N-representability conditions along a potential curve: starting from 4 electrons in 5 orbitals of the singlet N#C[C]C#N with its C3–C4 bond stretched to 1.50 Å

We compare three geometries.
A. The singlet C₃N₂ (SMILES N#C[C]C#N, with its heavy atoms numbered from the left), with its C3–C4 bond stretched from 1.31 to 1.50 Å. Bond lengths in Å: C4–N5 1.18.
B. The singlet C₃N₂, with its C3–C4 bond stretched from 1.31 to 2.00 Å. Bond lengths in Å: C4–N5 1.17.
C. The singlet C₃N₂, with its C3–C4 bond stretched from 1.31 to 2.35 Å. Bond lengths in Å: C4–N5 1.17.

We keep 4 electrons in 5 localized RHF/6-31G orbitals, and freeze the other 28. Filled in the mean field: 1 = σ(C3–C4), 2 = π(C4–N5). Empty: 3 = p(C3), 4 = π*(C4–N5), 5 = σ*(C3–C4).

H = Σ h_pq E_pq + ½ Σ (pq|rs)(E_pq E_rs − δ_qr E_ps), where E_pq = a_p†a_q + b_p†b_q, and a and b annihilate up and down electrons. Our bounds are for this finite model, defined by these rounded integrals, with h_pq = h_qp, (pq|rs) = (qp|rs) = (rs|pq) and all others zero. Repulsion integrals under 8 were replaced by their mean field. All energies are in millihartree. H leaves out the nuclear repulsion and the frozen electrons' energy, which change with the geometry, so only the gaps can be compared between geometries. Each integral is given at A/B/C.
h11 = −2378/−1925/−1737, h22 = −1776/−1690/−1659, h33 = −1295/−1078/−970, h44 = −1381/−1357/−1329, h55 = −1421/−1529/−1510, h15 = 142/176/193, h23 = 28/25/14, h24 = −210/−145/−123, h34 = −40/−55/−32
(11|11) = 685/555/499, (11|22) = 391/330/309, (11|33) = 477/413/382, (11|44) = 381/354/337, (11|55) = 671/564/510, (22|22) = 488/513/519, (22|33) = 270/197/172, (22|44) = 512/525/526, (22|55) = 407/349/328, (33|33) = 567/572/571, (33|44) = 253/205/181, (33|55) = 499/442/413, (44|44) = 574/557/554, (44|55) = 399/377/358, (55|55) = 703/605/548
(12|12) = 29/18/16, (13|13) = 39/36/33, (14|14) = 27/26/26, (15|15) = 160/170/177, (23|23) = 26/0/0, (24|24) = 155/164/164, (25|25) = 19/15/14, (34|34) = 8/0/0, (35|35) = 41/36/33, (45|45) = 23/24/23
(11|23) = 19/0/0, (11|24) = 118/98/88, (11|34) = −24/0/0, (22|15) = −79/−95/−103, (22|23) = −52/−25/−14, (22|24) = 0/−29/−35, (22|34) = −13/0/0, (33|15) = 109/132/142, (33|23) = 59/24/12, (33|24) = 57/41/33, (33|34) = −13/−8/0, (44|15) = −88/−108/−118, (44|23) = −58/−25/−14, (44|24) = −53/−31/−26, (55|23) = 15/0/0, (55|24) = 121/102/89, (55|34) = −31/−11/0
(12|13) = 15/0/0, (12|14) = 26/20/19, (12|25) = −17/−15/−14, (12|35) = 20/0/0, (12|45) = −22/−19/−18, (13|14) = 8/0/0, (13|35) = 37/35/32, (14|25) = −19/−18/−17, (14|35) = 13/0/0, (14|45) = −23/−24/−23, (15|23) = 44/17/9, (15|24) = −37/−41/−43, (15|34) = 12/0/0, (24|34) = −28/−11/0, (25|45) = 19/18/16, (35|45) = −9/0/0

We want one set of conditions that bounds the energy E of the lowest singlet well at all three geometries. Which are needed where? The variational 2-RDM (two-electron reduced density matrix) lower bound, or bootstrap, is a semidefinite program. Its unknowns are the one- and two-body moments (expectation values), and it minimizes ⟨H⟩ under conditions that the true state meets. The moments that it finds, the minimizer, need not be those of any state. They can be taken real, and averaged over spin rotations and the changes of orbitals' signs that leave H unchanged. We start with the sum rules ⟨N⟩ = 4, ⟨E_pq N⟩ = 4⟨E_pq⟩ and ⟨S²⟩ = 0, and with ⟨O†O⟩ ≥ 0 for every O that removes two electrons (the P condition), adds two (Q) or moves one (G). At each step we try further conditions, going on to larger ones, up to a limit, if none gains much. We shortlist them by their results, and from that list keep the cheapest that lowers the largest gap at least half as much as the best.

For orbital 1, say, α1 = a1†a1, β1 = b1†b1, α1′ = 1 − α1, n1 = E11, m1 = 2 − n1, S1 is its spin, and z1 and d1 project on zero and double occupation. Numbers are computed in floating point unless they are called proved. Proved bounds are rounded outwards. Unproved energies and gains can be off by 1 in their last digit, as we round them so that they add up. Working uses the printed numbers, an expectation value given without working uses the unrounded moments, and a 0 may be a small number rounded.

The upper bounds come from trial states. Their main configurations are given as the number of electrons in each orbital, with their weights rounded down.
At A, the lowest singlet eigenvector is at −5678.766, with 22000 95.3%, 20020 3.2%, 02002 0.55%, 11101 0.26%, 20110 0.16%, 11011 0.15%.
At B, the lowest singlet eigenvector is at −4947.214, with 22000 92.5%, 20020 3.7%, 02002 2.8%, 11011 0.54%, 00022 0.13%, 11101 0.07%.
At C, the lowest singlet eigenvector is at −4658.598, with 22000 88.3%, 02002 6.7%, 20020 3.5%, 11011 0.91%, 00022 0.30%, 02200 0.03%.

Step 1. P, Q and G leave gaps of 2.326, 3.252 and 3.742.

We look at A. We show a few of the moments, rounded, in units of 10⁻⁴. We mostly pick ones that differ a lot from the trial state's, or that a test below depends on.
moment | meaning | trial state | minimizer
z1 | σ(C3–C4) empty | 65 | 86
m1m2 | holes in σ(C3–C4) times holes in π(C4–N5) | 55 | 142
m1n4 | holes in σ(C3–C4) times electrons in π*(C4–N5) | 32 | 100
n4n5 | electrons in π*(C4–N5) times electrons in σ*(C3–C4) | 26 | 76
E42² | a pair from π(C4–N5) to π*(C4–N5) | −3542 | −3600
E51² | a pair from σ(C3–C4) to σ*(C3–C4) | −1512 | −1634
E21E54 | electrons from σ(C3–C4) to π(C4–N5) and from π*(C4–N5) to σ*(C3–C4) | 185 | 248
Against the trial state, the minimizer changes the terms of H that move no electrons by +3.17. Among the others, it saves most on moving a pair from σ(C3–C4) to σ*(C3–C4) (−1.94), then a pair from π(C4–N5) to π*(C4–N5) (−0.89), then two electrons from σ(C3–C4) and π(C4–N5) to π*(C4–N5) and σ*(C3–C4) (−0.85).
With K = n3 + n4 + n5 electrons excited, ⟨K(K − 1)⟩/⟨K⟩ would be 1 for double excitations alone. It is 1.02 in the trial state and 1.21 in the minimizer, whose excitations come in larger bunches.

To find the numbered tests, we scan thousands of simple inequalities at the minimizer, and pick a few that it breaks, favouring short ones with a large estimated gain.

Erdahl's T2 condition is ⟨O†O + OO†⟩ ≥ 0 for any sum O of products of a creator followed by two annihilators. The three-body terms cancel.
(1) This tests the amplitude for moving two electrons from σ(C3–C4) and π*(C4–N5) to π(C4–N5) and σ*(C3–C4) with the T2 operators u = b1†a1a5, v = b1†a2a4 and w = b2†a1a4, writing (u,v) for ⟨u†v + vu†⟩.
(u,u) = ⟨α1β1′α5 + α1′β1α5′⟩ = ⟨½ m1 − z1 + ⅔ S1·S5⟩ = ½(199) − 86 + ⅔(−18) = 1.5
(v,v) = ⟨β1′α2α4 + β1α2′α4′⟩ = ⟨½ m2 − ¼ m1m2 + ¼ m1n4 − ¼ m2n4 + ⅓ S1·S2 + ⅓ S1·S4 + ⅓ S2·S4⟩ = ½(774) − ¼(142) + ¼(100) − ¼(1412) + ⅓(−10) + ⅓(5) + ⅓(−5) ≈ 20.2
(w,w) = ⟨α1β2′α4 + α1′β2α4′⟩ = ⟨½ m1 − ¼ m1m2 − ¼ m1n4 + ¼ m2n4 + ⅓ S1·S2 + ⅓ S1·S4 + ⅓ S2·S4⟩ = ½(199) − ¼(142) − ¼(100) + ¼(1412) + ⅓(−10) + ⅓(5) + ⅓(−5) ≈ 389
(u,v) = ⟨a1†a5†a4a2⟩ = ⟨⅙ E12E54 − ⅙ E52E14⟩ = ⅙(5) − ⅙(5) = 0
(u,w) = ⟨−a5†b2†b1a4⟩ = ⟨−⅓ E21E54 − ⅙ E51E24⟩ = −⅓(248) − ⅙(−89) ≈ −68
(v,w) = ⟨−a2†b2†b1a1⟩ = ⟨−½ E21²⟩ = −½(83) = −41.5
For O = 5u + v + w, (O,O) = 25(1.5) + 20.2 + 389 + 10(0) + 10(−68) + 2(−41.5) ≈ −316, which is impossible. The trial state gives 90. Mixing in 316/406 ≈ 78% of the trial state would repair it, so alone it can close at most that much of the gap.

We look at B.
moment | meaning | trial state | minimizer
d4 | π*(C4–N5) doubly occupied | 385 | 423
m1m2 | holes in σ(C3–C4) times holes in π(C4–N5) | 117 | 288
S1·S2 | spin correlation of σ(C3–C4) and π(C4–N5) | −40 | −4
E51² | a pair from σ(C3–C4) to σ*(C3–C4) | −3383 | −3529
E21E54 | electrons from σ(C3–C4) to π(C4–N5) and from π*(C4–N5) to σ*(C3–C4) | 531 | 600
Against the trial state, the minimizer changes the terms of H that move no electrons by +4.21. Among the others, it saves most on moving a pair from σ(C3–C4) to σ*(C3–C4) (−2.47), then a pair from π(C4–N5) to π*(C4–N5) (−2.07), then a pair from σ(C3–C4) to π*(C4–N5) (−1.22).
⟨K(K − 1)⟩/⟨K⟩ is 1.33, against 1.07 in the trial state.

(2) This tests the amplitude for moving two electrons from σ(C3–C4) and π*(C4–N5) to π(C4–N5) and σ*(C3–C4) with the T2 operators u = b4†a2a4, v = b4†a1a5 and w = b5†a1a4.
(u,u) = ⟨α2α4β4′ + α2′α4′β4⟩ = ⟨½ n4 − d4 + ⅔ S2·S4⟩ = ½(860) − 423 + ⅔(−2) ≈ 5.7
(v,v) = ⟨α1β4′α5 + α1′β4α5′⟩ = ⟨½ n5 + ¼ m1n4 − ¼ m1n5 − ¼ n4n5 + ⅓ S1·S4 + ⅓ S1·S5 + ⅓ S4·S5⟩ = ½(691) + ¼(267) − ¼(1367) − ¼(246) + ⅓(6) + ⅓(−8) + ⅓(−10) = 5
(w,w) = ⟨α1α4β5′ + α1′α4′β5⟩ = ⟨½ n4 − ¼ m1n4 + ¼ m1n5 − ¼ n4n5 + ⅓ S1·S4 + ⅓ S1·S5 + ⅓ S4·S5⟩ = ½(860) − ¼(267) + ¼(1367) − ¼(246) + ⅓(6) + ⅓(−8) + ⅓(−10) = 639.5
(u,v) = ⟨a1†a5†a4a2⟩ = ⟨⅙ E12E54 − ⅙ E52E14⟩ = ⅙(7) − ⅙(3) ≈ 0.7
(u,w) = ⟨−a2†b5†b4a1⟩ = ⟨−⅓ E21E54 − ⅙ E51E24⟩ = −⅓(600) − ⅙(−269) ≈ −155
(v,w) = ⟨−a5†b5†b4a4⟩ = ⟨−½ E54²⟩ = −½(51) = −25.5
For O = 5u + v + w, (O,O) = 25(5.7) + 5 + 639.5 + 10(0.7) + 10(−155) + 2(−25.5) = −807, which is impossible. The trial state gives 78.

We look at C.
moment | meaning | trial state | minimizer
d4 | π*(C4–N5) doubly occupied | 386 | 447
m1m2 | holes in σ(C3–C4) times holes in π(C4–N5) | 218 | 451
S1·S2 | spin correlation of σ(C3–C4) and π(C4–N5) | −66 | −16
E42² | a pair from π(C4–N5) to π*(C4–N5) | −3828 | −4028
E21E54 | electrons from σ(C3–C4) to π(C4–N5) and from π*(C4–N5) to σ*(C3–C4) | 848 | 989
Against the trial state, the minimizer changes the terms of H that move no electrons by +4.75. Among the others, it saves most on moving a pair from π(C4–N5) to π*(C4–N5) (−3.29), then a pair from σ(C3–C4) to σ*(C3–C4) (−2.38), then two electrons from σ(C3–C4) and π(C4–N5) to π*(C4–N5) and σ*(C3–C4) (−1.82).
⟨K(K − 1)⟩/⟨K⟩ is 1.33, against 1.10 in the trial state.

(3) This tests the amplitude for moving two electrons from σ(C3–C4) and π*(C4–N5) to π(C4–N5) and σ*(C3–C4) with the T2 operators u = b4†a2a4 and v = b5†a1a4.
(u,u) = ⟨α2α4β4′ + α2′α4′β4⟩ = ⟨½ n4 − d4 + ⅔ S2·S4⟩ = ½(916) − 447 + ⅔(1) ≈ 11.7
(v,v) = ⟨α1α4β5′ + α1′α4′β5⟩ = ⟨½ n4 − ¼ m1n4 + ¼ m1n5 − ¼ n4n5 + ⅓ S1·S4 + ⅓ S1·S5 + ⅓ S4·S5⟩ = ½(916) − ¼(442) + ¼(3065) − ¼(434) + ⅓(4) + ⅓(2) + ⅓(−21) ≈ 1000
(u,v) = ⟨−a2†b5†b4a1⟩ = ⟨−⅓ E21E54 − ⅙ E51E24⟩ = −⅓(989) − ⅙(−407) ≈ −262
For O = 4u + v, (O,O) = 16(11.7) + 1000 + 8(−262) ≈ −909, which is impossible. The trial state gives 46.

(4) This tests the amplitude for moving two electrons from σ(C3–C4) and π*(C4–N5) to π(C4–N5) and σ*(C3–C4) with the T2 operators u = E21a5 and v = E45a5.
(u,u) = ⟨m1 − ½ m1m2 − ½ m1n5 + ½ m2n5 − 2 S1·S2⟩ = 1549 − ½(451) − ½(3065) + ½(450) − 2(−16) = 48
(v,v) = ⟨½ n4 + d5 − ½ n4n5⟩ = ½(916) + 755 − ½(434) = 996
(u,v) = ⟨½ E21E54⟩ = ½(989) = 494.5
For O = 2u − v, (O,O) = 4(48) + 996 − 4(494.5) = −790, which is impossible. The trial state gives 105.

T1 is like T2, but for products of three annihilators. Three sets in braces give the orbitals for each of O's three factors. We can ask that a few orbitals have a positive reduced density matrix, with only the electron numbers and spins that the other orbitals can complete. Its higher moments are new unknowns, shared with any other condition on those orbitals.
A condition's cost is its number of Lagrange multipliers: one for an equation or inequality, and r(r + 1)/2 for each spin block with r rows, which makes 1000 for P, Q and G. Its gain is the rise in the bound when we add it and solve again.
To search for good orbitals for a type of condition, we estimate the gains of many choices at one geometry, solve with up to three of the most promising, and list the best at that geometry. Other candidates may just take the orbitals of a numbered test. In all we solve with 13 conditions, and list 9.
condition | cost | gain at A | gain at B | gain at C | largest gap
(1) alone | 1 | 0.565 | 1.371 | 1.208 | 2.534
(2) alone | 1 | 0.011 | 1.157 | 1.356 | 2.386
(3) alone | 1 | 0.000 | 0.944 | 1.617 | 2.326
(4) alone | 1 | 0.000 | 0.866 | 1.014 | 2.728
(4) with any coefficients | 3 | 0.005 | 0.897 | 1.024 | 2.718
(2) with any coefficients | 6 | 0.025 | 1.404 | 1.975 | 2.301
T2 on {4,5}†{4}{1,2} | 46 | 0.003 | 1.058 | 1.856 | 2.323
T1 on {2,4}{2,4}{1,2,5} | 58 | 0.077 | 1.540 | 2.447 | 2.249
density matrix of {1,2,4} | 91 | 0.303 | 0.781 | 0.889 | 2.853
We keep (3) alone, and the gaps become 2.326, 2.308 and 2.125.

Step 2. The largest gap is at A. The unit is now 10⁻⁵.
moment | meaning | trial state | minimizer
m1m2 | holes in σ(C3–C4) times holes in π(C4–N5) | 549 | 1416
m1n4 | holes in σ(C3–C4) times electrons in π*(C4–N5) | 315 | 995
m2n4 | holes in π(C4–N5) times electrons in π*(C4–N5) | 13626 | 14123
E51² | a pair from σ(C3–C4) to σ*(C3–C4) | −15121 | −16335
E53E45 | electrons from p(C3) to σ*(C3–C4) and from σ*(C3–C4) to π*(C4–N5) | −99 | −368
⟨K(K − 1)⟩/⟨K⟩ is 1.21, against 1.02 in the trial state.

(5) X = m2 − n4, or 2 less the electrons in π(C4–N5) and π*(C4–N5), takes integer values, so X² ≥ X.
⟨X⟩ = ⟨m2 − n4⟩ = 7741 − 7095 = 646
⟨X²⟩ = ⟨m2 + n4 + 2 z2 + 2 d4 − 2 m2n4⟩ = 7741 + 7095 + 2(3594) + 2(3407) − 2(14123) = 592
⟨½X(X − 1)⟩ = ½(592) − ½(646) = −27, which is impossible. The trial state gives 97. So alone it can close at most 27/124 ≈ 22% of the gap.

(6) This tests the amplitude for moving two electrons from σ(C3–C4) and π*(C4–N5) to π(C4–N5) and σ*(C3–C4) with the T2 operators u = E54a2, v = E53a2 and w = E12a2.
(u,u) = ⟨n4 − ½ m2n4 + ½ m2n5 − ½ n4n5 − 2 S4·S5⟩ = 303
(v,v) = ⟨n3 − ½ m2n3 + ½ m2n5 − ½ n3n5 − 2 S3·S5⟩ = 622
(w,w) = ⟨½ m1 + z2 − ½ m1m2⟩ = 3879
(u,v) = ⟨E43 − ½ E43m2 + E53E45⟩ = −409
(u,w) = ⟨½ E21E54⟩ = 1238
(v,w) = ⟨½ E21E53⟩ = −139
For O = 4u + 2v − w, (O,O) = 16(303) + 4(622) + 3879 + 16(−409) − 8(1238) − 4(−139) = −4677, which is impossible. The trial state gives 4777. So alone it can close at most 4677/9454 ≈ 49% of the gap.

Braces limit O to some orbitals.
We solve with 14 conditions, and list 7.
condition | cost | gain at A | gain at B | gain at C | largest gap
(6) alone | 1 | 0.136 | 0.224 | 0.025 | 2.190
(5) alone | 1 | 0.010 | 0.012 | 0.018 | 2.316
T1 on {1,2} | 3 | 0.000 | 0.000 | 0.000 | 2.326
density matrix of {1,2} | 15 | 0.000 | 0.000 | 0.000 | 2.326
density matrix of {2,4} | 15 | 0.010 | 0.020 | 0.101 | 2.316
T2 on {2,3,4}†{1,5}{1,5} | 84 | 0.549 | 0.677 | 0.427 | 1.777
density matrix of {2,4,5} | 91 | 0.112 | 0.714 | 0.910 | 2.214
We keep T2 on {2,3,4}†{1,5}{1,5}, and the gaps become 1.777, 1.631 and 1.698.

Step 3. The largest gap is at A. The unit is now 10⁻⁴.
moment | meaning | trial state | minimizer
z1 | σ(C3–C4) empty | 65 | 83
m1m2 | holes in σ(C3–C4) times holes in π(C4–N5) | 55 | 125
m1n4 | holes in σ(C3–C4) times electrons in π*(C4–N5) | 32 | 94
E21² | a pair from σ(C3–C4) to π(C4–N5) | 64 | 136
E31² | a pair from σ(C3–C4) to p(C3) | −455 | −708
⟨K(K − 1)⟩/⟨K⟩ is 1.17, against 1.02 in the trial state.

(7) This tests the amplitude for moving two electrons from σ(C3–C4) and π*(C4–N5) to π(C4–N5) and σ*(C3–C4) with the T2 operators u = b1†a1a5, v = b1†a2a4 and w = b2†a1a4.
(u,u) = ⟨α1β1′α5 + α1′β1α5′⟩ = ⟨½ m1 − z1 + ⅔ S1·S5⟩ = ½(196) − 83 + ⅔(−20) ≈ 1.7
(v,v) = ⟨β1′α2α4 + β1α2′α4′⟩ = ⟨½ m2 − ¼ m1m2 + ¼ m1n4 − ¼ m2n4 + ⅓ S1·S2 + ⅓ S1·S4 + ⅓ S2·S4⟩ = ½(764) − ¼(125) + ¼(94) − ¼(1384) + ⅓(−10) + ⅓(3) + ⅓(−5) = 24.25
(w,w) = ⟨α1β2′α4 + α1′β2α4′⟩ = ⟨½ m1 − ¼ m1m2 − ¼ m1n4 + ¼ m2n4 + ⅓ S1·S2 + ⅓ S1·S4 + ⅓ S2·S4⟩ = ½(196) − ¼(125) − ¼(94) + ¼(1384) + ⅓(−10) + ⅓(3) + ⅓(−5) ≈ 385
(u,v) = ⟨a1†a5†a4a2⟩ = ⟨⅙ E12E54 − ⅙ E52E14⟩ = ⅙(6) − ⅙(1) ≈ 0.8
(u,w) = ⟨−a5†b2†b1a4⟩ = ⟨−⅓ E21E54 − ⅙ E51E24⟩ = −⅓(199) − ⅙(−96) ≈ −50
(v,w) = ⟨−a2†b2†b1a1⟩ = ⟨−½ E21²⟩ = −½(136) = −68
For O = 5u + 2v + w, (O,O) = 25(1.7) + 4(24.25) + 385 + 20(0.8) + 10(−50) + 4(−68) = −231.5, which is impossible. The trial state gives 129. So alone it can close at most 231.5/360.5 ≈ 64% of the gap.

T2′ extends T2 by letting each of its two squares add its own single annihilators, on any of the same orbitals, to O.
(8) This tests the amplitude for moving two electrons from π(C4–N5) and p(C3) to σ(C3–C4) and σ*(C3–C4) with the T2′ operators u = E25a1, v = a1E13 and w = n5a3.
(u,u) = ⟨m1 − ½ m1m2 − ½ m1n5 + ½ m2n5 − 2 S2·S5⟩ = 196 − ½(125) − ½(301) + ½(88) − 2(2) = 23
(v,v) = ⟨m1 − z1 − 2 S1·S3⟩ = 196 − 83 − 2(4) = 105
(w,w) = ⟨n5 + 2 d5⟩ = 166 + 2(64) = 294
(u,v) = ⟨E52E13⟩ = −27
(u,w) = ⟨−½ E52E13⟩ = −½(−27) = 13.5
(v,w) = ⟨½ m1n5⟩ = ½(301) = 150.5
For O = 2u + 2v − w, (O,O) = 4(23) + 4(105) + 294 + 8(−27) − 4(13.5) − 4(150.5) = −66, which is impossible. The trial state gives 125. So alone it can close at most 66/191 ≈ 35% of the gap.

Doublet or quartet limits O to that spin.
We solve with 20 conditions, and list 12.
condition | cost | gain at A | gain at B | gain at C | largest gap
(7) alone | 1 | 0.274 | 0.116 | 0.003 | 1.695
(8) alone | 1 | 0.017 | 0.000 | 0.000 | 1.760
(7) with any coefficients | 6 | 0.279 | 0.268 | 0.175 | 1.523
(8) with any coefficients | 6 | 0.019 | 0.000 | 0.000 | 1.758
T2 on {4,5}†{2}{2,4,5} | 65 | 0.000 | 0.242 | 0.281 | 1.777
T2′ on {1,2} | 81 | 0.000 | 0.000 | 0.003 | 1.777
T2′ on {4,5} | 81 | 0.000 | 0.001 | 0.020 | 1.777
T1 on {1,2}{1,2}{3,4,5} | 84 | 0.263 | 0.434 | 0.368 | 1.514
T2 on {1,2}†{1}{3,4,5} | 99 | 0.146 | 0.123 | 0.114 | 1.631
quartet T2 on {1,2,5}†{1,4,5}{2,4,5} | 171 | 0.689 | 0.613 | 0.621 | 1.088
density matrices of {1,2,5} and {2,3,4} | 182 | 0.542 | 0.413 | 0.387 | 1.311
T1 on {1,2,3,4} | 220 | 0.463 | 0.508 | 0.565 | 1.314
We keep quartet T2 on {1,2,5}†{1,4,5}{2,4,5}, and the gaps become 1.088, 1.018 and 1.077.

Step 4. The largest gap is at A.
moment | meaning | trial state | minimizer
m1m2 | holes in σ(C3–C4) times holes in π(C4–N5) | 55 | 94
m1n4 | holes in σ(C3–C4) times electrons in π*(C4–N5) | 32 | 58
m1n5 | holes in σ(C3–C4) times electrons in σ*(C3–C4) | 276 | 297
E31² | a pair from σ(C3–C4) to p(C3) | −455 | −608
E41E52 | electrons from σ(C3–C4) to π*(C4–N5) and from π(C4–N5) to σ*(C3–C4) | 346 | 478

(9) This tests the amplitude for moving two electrons from π(C4–N5) and p(C3) to σ(C3–C4) and σ*(C3–C4) with the T2 operators u = b2†a1a5, v = b3†a1a5 and w = b5†a3a5.
(u,u) = ⟨α1β2′α5 + α1′β2α5′⟩ = ⟨½ m1 − ¼ m1m2 − ¼ m1n5 + ¼ m2n5 + ⅓ S1·S2 + ⅓ S1·S5 + ⅓ S2·S5⟩ = ½(191) − ¼(94) − ¼(297) + ¼(68) + ⅓(−14) + ⅓(−20) + ⅓(0) ≈ 3.4
(v,v) = ⟨α1β3′α5 + α1′β3α5′⟩ = ⟨½ n5 + ¼ m1n3 − ¼ m1n5 − ¼ n3n5 + ⅓ S1·S3 + ⅓ S1·S5 + ⅓ S3·S5⟩ = ½(168) + ¼(75) − ¼(297) − ¼(34) + ⅓(0) + ⅓(−20) + ⅓(−3) ≈ 12.3
(w,w) = ⟨α3α5β5′ + α3′α5′β5⟩ = ⟨½ n5 − d5 + ⅔ S3·S5⟩ = ½(168) − 60 + ⅔(−3) = 22
(u,v) = ⟨b3†b2α1′ − b3†b2α5⟩ = ⟨⅓ E32m1 − ⅓ E32n5 − ⅙ E31E12 − ⅙ E52E35⟩ = ⅓(−13) − ⅓(−20) − ⅙(−10) − ⅙(−7) ≈ 5.2
(u,w) = ⟨−a1†b5†b2a3⟩ = ⟨−⅙ E12E53 − ⅓ E52E13⟩ = −⅙(−10) − ⅓(−22) = 9
(v,w) = ⟨−a3†b3†b5a1⟩ = ⟨−½ E31E35⟩ = −½(2) = −1
For O = 3u − v − w, (O,O) = 9(3.4) + 12.3 + 22 − 6(5.2) − 6(9) + 2(−1) = −22.3, which is impossible. The trial state gives 49.

(10) This tests the amplitude for moving a pair from σ(C3–C4) to p(C3) with the T2′ operators u = n5a3, v = m1a3 and w = E31a1.
(u,u) = ⟨n5 + 2 d5⟩ = 168 + 2(60) = 288
(v,v) = ⟨m1 + 2 z1⟩ = 191 + 2(73) = 337
(w,w) = ⟨1 − m1 − ½ n3 + z1 + ½ m1n3⟩ = 10000 − 191 − ½(83) + 73 + ½(75) = 9878
(u,v) = ⟨m1n5⟩ = 297
(u,w) = 0
(v,w) = ⟨E31²⟩ = −608
For O = 17u − 17v − w, (O,O) = 289(288) + 289(337) + 9878 − 578(297) − 34(0) + 34(−608) = −1835, which is impossible. The trial state gives 2942. So alone it can close at most 1835/4777 ≈ 38% of the gap.

We solve with 21 conditions, and list 10.
condition | cost | gain at A | gain at B | gain at C | largest gap
(10) alone | 1 | 0.023 | 0.001 | 0.000 | 1.077
(9) with any coefficients | 6 | 0.016 | 0.000 | 0.000 | 1.077
(10) for every choice of orbitals | 60 | 0.023 | 0.001 | 0.000 | 1.077
T2′ on {1,2} | 81 | 0.000 | 0.000 | 0.000 | 1.088
T2′ on {4,5} | 81 | 0.000 | 0.001 | 0.028 | 1.088
density matrix of {2,3,4} | 91 | 0.253 | 0.200 | 0.141 | 0.936
T2 on {2,3,4}†{3}{2,4} | 99 | 0.046 | 0.000 | 0.000 | 1.077
T1 on {1,2,3,4} | 220 | 0.253 | 0.256 | 0.238 | 0.839
density matrix of {2,3,4,5} | 475 | 0.626 | 0.531 | 0.463 | 0.614
T2′ on {3,4,5}†{1,2}{1,2,3} | 640 | 0.246 | 0.336 | 0.416 | 0.842
We keep T1 on {1,2,3,4}, and the gaps become 0.835, 0.762 and 0.839.

Step 5. The largest gap is at C.
moment | meaning | trial state | minimizer
d4 | π*(C4–N5) doubly occupied | 386 | 390
n3 | electrons in p(C3) | 14 | 28
m2n3 | holes in π(C4–N5) times electrons in p(C3) | 8 | 32
S4·S5 | spin correlation of π*(C4–N5) and σ*(C3–C4) | −67 | −69
E51E42 | electrons from σ(C3–C4) to σ*(C3–C4) and from π(C4–N5) to π*(C4–N5) | 708 | 816

(11) This tests the amplitude for moving two electrons from π(C4–N5) and π*(C4–N5) to σ*(C3–C4) with the T2 operators u = b4†a4a5, v = b5†a2a4 and w = b2†a2a5.
(u,u) = ⟨α4β4′α5 + α4′β4α5′⟩ = ⟨½ n4 − d4 + ⅔ S4·S5⟩ = ½(872) − 390 + ⅔(−69) = 0
(v,v) = ⟨α2α4β5′ + α2′α4′β5⟩ = ⟨½ n4 − ¼ m2n4 + ¼ m2n5 − ¼ n4n5 + ⅓ S2·S4 + ⅓ S2·S5 + ⅓ S4·S5⟩ = ½(872) − ¼(1656) + ¼(206) − ¼(179) + ⅓(9) + ⅓(−9) + ⅓(−69) = 5.75
(w,w) = ⟨α2β2′α5 + α2′β2α5′⟩ = ⟨½ m2 − z2 + ⅔ S2·S5⟩ = ½(895) − 396 + ⅔(−9) = 45.5
(u,v) = ⟨a5†b5†b4a2⟩ = ⟨½ E52E54⟩ = ½(−5) = −2.5
(u,w) = ⟨−a2†b4†b2a4⟩ = ⟨⅔ S2·S4⟩ = ⅔(9) = 6
(v,w) = ⟨−a5†b5†b2a4⟩ = ⟨−½ E52E54⟩ = −½(−5) = 2.5
For O = 7u + 2v − w, (O,O) = 49(0) + 4(5.75) + 45.5 + 28(−2.5) − 14(6) − 4(2.5) = −95.5, which is impossible. The trial state gives 61.

We solve with 21 conditions, and list 11.
condition | cost | gain at A | gain at B | gain at C | largest gap
T1 on {1,3,5} | 37 | 0.002 | 0.013 | 0.001 | 0.838
density matrix of {2,4,5} | 91 | 0.000 | 0.078 | 0.120 | 0.835
T2 on {3,4}†{1,2}{4,5} | 172 | 0.000 | 0.040 | 0.042 | 0.835
T1 on {1,2,3,5} | 220 | 0.046 | 0.098 | 0.035 | 0.804
T2 on {2,4,5}†{2,4}{2,5} | 276 | 0.000 | 0.000 | 0.022 | 0.835
density matrices of {1,4,5}, {2,3,4}, {2,4,5} and {3,4,5} | 364 | 0.063 | 0.127 | 0.166 | 0.772
T2 on {2,4,5} | 423 | 0.000 | 0.000 | 0.023 | 0.835
density matrix of {1,2,3,4} | 475 | 0.371 | 0.294 | 0.247 | 0.592
quartet T2 on {1,2,4,5}†{1,3,4,5}{2,3,4,5} | 820 | 0.494 | 0.391 | 0.324 | 0.515
all of T1 | 875 | 0.598 | 0.409 | 0.379 | 0.460
T2 on {2,4,5}†{1,2,5}{1,4,5} | 1074 | 0.038 | 0.053 | 0.176 | 0.797
We keep the density matrix of {1,2,3,4}, and the gaps become 0.464, 0.468 and 0.592.

Step 6. The largest gap is at C.
moment | meaning | trial state | minimizer
m1n4 | holes in σ(C3–C4) times electrons in π*(C4–N5) | 221 | 189
n4n5 | electrons in π*(C4–N5) times electrons in σ*(C3–C4) | 215 | 181
E21E54 | electrons from σ(C3–C4) to π(C4–N5) and from π*(C4–N5) to σ*(C3–C4) | 848 | 897
E51E24 | electrons from σ(C3–C4) to σ*(C3–C4) and from π*(C4–N5) to π(C4–N5) | −315 | −371
E51E42 | electrons from σ(C3–C4) to σ*(C3–C4) and from π(C4–N5) to π*(C4–N5) | 708 | 831

(12) This tests the amplitude for moving two electrons from σ(C3–C4) and π*(C4–N5) to π(C4–N5) and σ*(C3–C4) with the T2 operators u = b4†a1a4, v = b4†a2a5 and w = b3†a1a4.
(u,u) = ⟨α1α4β4′ + α1′α4′β4⟩ = ⟨½ n4 − d4 + ⅔ S1·S4⟩ = ½(873) − 387 + ⅔(−11) ≈ 42
(v,v) = ⟨α2β4′α5 + α2′β4α5′⟩ = ⟨½ n5 + ¼ m2n4 − ¼ m2n5 − ¼ n4n5 + ⅓ S2·S4 + ⅓ S2·S5 + ⅓ S4·S5⟩ = ½(1524) + ¼(1645) − ¼(196) − ¼(181) + ⅓(9) + ⅓(−11) + ⅓(−70) = 1055
(w,w) = ⟨α1β3′α4 + α1′β3α4′⟩ = ⟨½ n4 + ¼ m1n3 − ¼ m1n4 − ¼ n3n4 + ⅓ S1·S3 + ⅓ S1·S4 + ⅓ S3·S4⟩ = ½(873) + ¼(27) − ¼(189) − ¼(4) + ⅓(0) + ⅓(−11) + ⅓(−2) ≈ 391
(u,v) = ⟨a2†a5†a4a1⟩ = ⟨⅙ E21E54 − ⅙ E51E24⟩ = ⅙(897) − ⅙(−371) ≈ 211
(u,w) = ⟨b4†b3α1′ − b4†b3α4⟩ = ⟨−½ E43n4 + ⅓ E43m1 − ⅙ E41E13⟩ = −½(43) + ⅓(−10) − ⅙(12) ≈ −26.8
(v,w) = 0
For O = 15u − 3v + w, (O,O) = 225(42) + 9(1055) + 391 − 90(211) + 30(−26.8) − 6(0) = −458, which is impossible. The trial state gives 384.

We solve with 12 conditions, and list 8.
condition | cost | gain at A | gain at B | gain at C | largest gap
(12) with any coefficients | 6 | 0.000 | 0.039 | 0.030 | 0.562
T2 on {3,4}†{1,2}{4,5} | 172 | 0.001 | 0.042 | 0.033 | 0.559
density matrices of {1,2,5}, {1,3,5} and {1,4,5} | 273 | 0.005 | 0.007 | 0.075 | 0.517
density matrices of {1,2,5}, {1,3,5}, {1,4,5} and {2,3,5} | 364 | 0.005 | 0.007 | 0.075 | 0.517
T2′ on {1,4,5} | 606 | 0.000 | 0.000 | 0.001 | 0.591
all of T1 | 875 | 0.279 | 0.209 | 0.293 | 0.299
T2 on {1,2,4,5}†{1,5}{1,2,4,5} | 1386 | 0.092 | 0.041 | 0.244 | 0.427
T2 on {1,4,5}†{1,2,5}{2,3,4} | 1626 | 0.146 | 0.115 | 0.105 | 0.487
We keep all of T1, and the gaps become 0.185, 0.259 and 0.299.

The non-parallelity error, the largest gap less the smallest, has gone from 1.416 to 0.114. For comparison, P, Q and G would leave 0.263, 0.354 and 0.461 with all of T1 at a cost of 875, or 0.013, 0.028 and 0.049 with all of T2′ at a cost of 10455.

For the conditions that we kept, the Lagrange multipliers write H as a constant plus terms with nonnegative expectation values (a sum-of-squares certificate, too long to print). Rounding them and the trial states, checking in exact arithmetic and rounding the result outwards proves −5678.952 ≤ E(A) ≤ −5678.765, −4947.474 ≤ E(B) ≤ −4947.214 and −4658.898 ≤ E(C) ≤ −4658.598.
Evaluating the certificate in the trial state shows where the remaining gap at C is, rounded so as to add up: 0.011 in P, 0.152 in G, 0.042 in the density matrix of {1,2,3,4} and 0.094 in all of T1. The other conditions have under 0.001 each.